Quantum Max Cut on a graph with 5 vertices and 6 edges

On 5 qubits, hᵢⱼ = (1 − SWAPᵢⱼ)/2 projects on a singlet. Bound the top eigenvalue λ of Σ hᵢⱼ over the 6 edges 1–2, 1–3, 2–3, 3–4, 3–5, 4–5.

Bounds are rounded outwards (lower ones down, upper ones up). Percentages come from the printed bounds.

Any state's score bounds λ from below. A maximum cut, {1,2,4,5} | {3}, misses 1–2, 4–5, and scores 4/2 as a product state. Singlets on the matching 1–3, 4–5 leave 1/4 on the other edges, and score 2 + 4/4 = 3.

From above, a star of d edges has Σh ≤ (d+1)/2, so the positive parts of 2⟨h⟩ − 1 form a fractional matching. Its dual, yᵢ + yⱼ ≥ 1 with y = 1/2 on every vertex, gives λ ≤ (6 + 2.5)/2 = 4.25.

Squares of Hermitian operators are nonnegative, and expand by h² = h and {hᵢⱼ, hᵢₖ} = (hᵢⱼ + hᵢₖ − hⱼₖ)/2. Images are under the 8 symmetries generated by (4 5), (1 2) and (1 4)(2 5).
  (3 − 2(h₁₂ + h₁₃ + h₂₃))² = 9 − 6(h₁₂ + h₁₃ + h₂₃), weight 1, 2 images
The weighted sum is ≥ 0, with constant 2×9 = 18. Each coefficient of −h should reach 6:
  1–2, 4–5: 6
  1–3, 2–3, 3–4, 3–5: 6
So λ ≤ 18/6 = 3.

The matching state attains this, so λ = 3 exactly, and the stars are 42% off. At level k of a hierarchy, a semidefinite program finds the best sum of squares of degree-k polynomials in Paulis or swaps:
  Pauli level 1 (3 moments): λ ≤ 3.7501, 25% off
  swap level 1 (7 moments): λ ≤ 3.00001, <0.001% off

Total spin 5/2 scores 0. For each lower total spin S, the top eigenvalue, and its bound from swap level 1 with ⟨hS²⟩ = S(S+1)⟨h⟩ imposed:
  S = 3/2, irrep [4,1], dimension 5 − 1 = 4: 2.5; bound 2.501
  S = 1/2, irrep [3,2], dimension 10 − 5 = 5: 3; bound 3.001
Only S = 1/2 has a bound reaching λ.